Relaxation rate of a birth–death process with cooperatively repressed production

A count n = 0, 1, 2, … rises by one at rate b(n) = 100/(n² + 1) (cooperatively repressed production) and falls by one at rate d(n) = 0.25n + 40n/(n² + 1) (decay + substrate-inhibited removal). Bound the generator's gap Δ, with no cut-off on n.

Bounds are rounded outwards (lower ones down, upper ones up), and the constant B in Hardy's inequality is rounded up. Percentages come from the printed bounds.

For any observable f, the differences f(n+1) − f(n) decay under a tridiagonal matrix whose row n is −d(n), a(n) = b(n) + d(n+1), −b(n+1). Constants drop out, so its lowest level is Δ. A positive trial vector with successive ratios v(n) gives Chen's Barta-type bound Δ ≥ inf κ(n), κ = a(n) − d(n)/v(n−1) − b(n+1)v(n).
With v = 1, κ = (n⁴ + 2n³ − 157n² + 642n + 562)/[4(n² + 1)(n² + 2n + 2)], and runs 70.25, 26.25, 6.25, 121/68, 0.567, 0.188, 49/740, 9/260, 0.0361, 0.0496, …. Its least value is at n = 7, so Δ ≥ 9/260.
With v = 9/5, κ = (4n⁵ + 17n⁴ + 670n³ − 3005n² + 7066n + 2178)/[36(n² + 1)(n² + 2n + 2)], and runs 30.25, 19.25, 67/12, 2.7402, 2.1173, 1.9998, 2.0158, 2.0705, …. Its least value is at n = 5, so Δ ≥ 1.99.

From π(n+1)/π(n) = b(n)/d(n+1), the equilibrium π runs 0.011, 0.053, 0.162, 0.254, 0.244, 0.160, 0.077, 0.028, 0.0082, …, with median 4. Hardy's inequality gives Δ ≥ 1/(4B), where B is the largest product of a tail's probability and the resistance Σ1/(πb) between it and the median. From the unrounded π, the largest on each side are 0.480 × 0.394 for n ≤ 3 and 0.0389 × 7.11 for n ≥ 7. So Δ ≥ 1/(4 × 0.277) ≥ 0.902.

To force κ ≥ x, take p(n) = b(n+1)v(n) from the pivots p(n) = a(n) − x − b(n)d(n)/p(n−1). Long values of b, d and a are shown to five digits, but used unrounded:
n | b | d | a | p at x = 2.2, rounded down | at 2.22, up
0 | 100 | 0 | 120.25 | 118 | 119
1 | 50 | 20.25 | 66.5 | 55.7 | 55.8
2 | 20 | 16.5 | 32.75 | 24.6 | 24.7
3 | 10 | 12.75 | 347/17 | 13 | 13.1
4 | 100/17 | 177/17 | 14.825 | 7.91 | 7.93
5 | 50/13 | 465/52 | 11.833 | 5.28 | 5.28
6 | 100/37 | 591/74 | 7439/740 | 3.76 | 3.75
7 | 2 | 7.35 | 116/13 | 2.81 | 2.79
8 | 20/13 | 90/13 | 8.1787 | 2.18 | 2.15
9 | 50/41 | 1089/164 | 7.6799 | 1.76 | 1.7
10 | 100/101 | 1305/202 | 7.3467 | – | 1.37
11 | 50/61 | 1551/244 | 7.1300 | – | 1.11
12 | 20/29 | 183/29 | 6.9985 | – | 0.858
13 | 10/17 | 429/68 | 6.9309 | – | 0.386
14 | 100/197 | 2499/394 | 6.9125 | – | −3.64
As p(9) ≥ (7/4)b(10), continue with v = 7/4. Then κ(10 + j) − 2.2 ≥ (15j⁵ + 507j⁴ + 7179j³ + 49081j² + 132604j + 35494)/[140(j² + 22j + 122)(j² + 20j + 101)] ≥ 0, so Δ ≥ 2.2. The pivot −3.64 shows that a finite block has a level at or below 2.22, so Δ ≤ 2.22.

The same two tests, with x optimized:
pivots kept | tail v | Δ ≥ | Δ ≤ | width over the best upper bound | seconds
2 | 11/6 | 2.00 | 51.8 | 2252% | 0.2
5 | 11/6 | 2.00 | 6.55 | 206% | 0.2
7 | 19/10 | 2.131 | 3.25 | 51% | 0.2
9 | 9/5 | 2.2033 | 2.44 | 11% | 0.2
11 | 17/10 | 2.21057 | 2.246 | 1.6% | 0.2
14 | 8/5 | 2.21123 | 2.21187 | 0.029% | 0.2
16 | 14/9 | 2.21124 | 2.21127 | 0.0014% | 0.2

So 2.21124 ≤ Δ ≤ 2.21127, a width of 0.0014% of the upper bound. Hardy reaches 41% of that bound, and v = 9/5 reaches 90%. The test function n has ⟨b⟩/Var n ≈ 11.86/2.361, about 2.27 times that bound (uncertified).